Is Seidl's plan optimal for two particles with a Lorentzian repulsion?

On a continuous line, the unit cells from x = 0 to 8 have constant densities ρ = A 0.25, B 0.45, C 0.25, D 0.25, E 0.45, F 0.2, G 0.1, H 0.05. Pairs at distance d repel with w = 36/(d² + 36). V is the least mean repulsion of any plan, a joint distribution of the 2 positions with density ρ.

Bounds on V are rounded outwards (lower ones down, upper ones up), and percentages come from the printed numbers. Numbers after “at least” are rounded down, and those after “within” up, as is the constant κ.

With ∫xρ = 6.45 and ∫x²ρ ≈ 28.07, the mean d² of a pair is at most 2(28.07 − 41.6/2) ≈ 14.5, which would need a fixed centre of mass. As w is falling and convex in d², V ≥ 0.712.

The running totals of ρ are 0.25, 0.7, 0.95, 1.2, 1.65, 1.85, 1.95, 2. Seidl's plan puts particles where they reach t and t + 1, for t uniform in (0, 1), moving linearly through
t | positions | repulsion, at the unrounded positions
0 | 0, 3.2 | 0.779
0.2 | 0.8, 4 | 0.779
0.25 | 1, 4.11 | 0.788
0.65 | 1.89, 5 | 0.788
0.7 | 2, 5.25 | 0.773
0.85 | 2.6, 6 | 0.757
0.95 | 3, 7 | 0.692
1 | 3.2, 8 | 0.610
Integrating over t gives V ≤ 0.7688890. The plan would be optimal if w were convex in d, but w is concave below d ≈ 3.46. The tangent at d = 6 stays under w down to 0, and using it on that stretch makes w convex and gives V ≥ 0.7258333. The two differ because neighbours come within 3.12.

A plan on cell centres becomes a continuous one, with the same distances, when all particles slide together across their cells. This one gives V ≤ 0.7611:
probability | cells | d | repulsion, rounded
0.25 | AE | 4 | 0.6923
0.15 | BE | 3 | 0.8000
0.2 | BF | 4 | 0.6923
0.1 | BG | 5 | 0.5902
0.15 | CD | 1 | 0.9730
0.05 | CE | 2 | 0.9000
0.05 | CH | 5 | 0.5902
0.05 | DD | 0 | 1.0000

For a lower bound, take any plan and round each coordinate up or down at random, independently and without bias, to a mesh of spacing h. That adds a variance of h²/6 on average, so if w″ ≤ κ the repulsion rises by at most κh²/6 for each pair. Here w″ peaks at d² = 36, and κ = 0.0139 suffices. Whatever the plan, each cell's weight goes equally to its ends, giving node occupations m. So for any potential u on the nodes, the rounded plan costs at least the mesh bound, Σmu + min(repulsion − Σu), minimized over all their configurations. For h = 1, with an optimal u rounded:
x = 0, 1, 2, 3, 4, 5, 6, 7, 8: m = 0.125, 0.35, 0.35, 0.25, 0.35, 0.325, 0.15, 0.075, 0.025; u = 0.1464, 0.2519, 0.3541, 0.427, 0.4, 0.2945, 0.1923, 0.0902, 0
Rounded down, Σmu is 0.60847 and the minimum is 0.14586, with particles at 2 and 7.

Finer meshes, with upper bounds from sliding plans across cells of side h (the best of which stands for V in gap/V), give
h | nodes | mesh bound | κh²/6, rounded up | V ≥ | V ≤ | gap/V | time
1 | 9 | 0.7543 | 0.0024 | 0.7519 | 0.7611 | 1.2% | 0.01 s
1/2 | 17 | 0.75606 | 0.00058 | 0.75548 | 0.75795 | 0.33% | <0.01 s
1/4 | 33 | 0.75670 | 0.00015 | 0.75655 | 0.75718 | 0.083% | 0.01 s
1/8 | 65 | 0.756834 | 0.000037 | 0.756797 | 0.756951 | 0.020% | 0.02 s
1/16 | 129 | 0.756872 | 0.000010 | 0.756862 | 0.756903 | 0.0054% | 0.05 s
1/32 | 257 | 0.7568811 | 0.0000023 | 0.7568788 | 0.7568883 | 0.0013% | 0.1 s

In the finest mesh plan, particles can coincide, and the centre of mass has variance 0.38, against 0.90 in Seidl's. A particle's mean distance to its nearest neighbour, by its cell, is (uncertified)
cell | A | B | C | D | E | F | G | H
Seidl's plan | 3.19 | 3.12 | 3.47 | 3.44 | 3.12 | 3.29 | 3.70 | 4.40
mesh plan | 4.00 | 4.02 | 1.88 | 0.68 | 3.50 | 4.05 | 4.71 | 5.42

The best of these bounds are 0.7568788 ≤ V ≤ 0.7568883, so Seidl's plan is too high by at least 1.5%. Changing the range in w = s/(d² + s), and taking the better of the mesh h = 1/16 and the bounds from Seidl's plan:
s | V ≥ | V ≤ | Seidl's plan | which is
4 | 0.2728 | 0.2729 | 0.2729 | optimal, as the tangent at d = 2 leaves w unchanged at all its distances
12.25 | 0.532715 | 0.532767 | 0.532913 | too high by at least 0.027%
90.25 | 0.8765 | 0.8766 | 0.8925 | too high by at least 1.8%
324 | 0.959068 | 0.959080 | 0.967429 | too high by at least 0.87%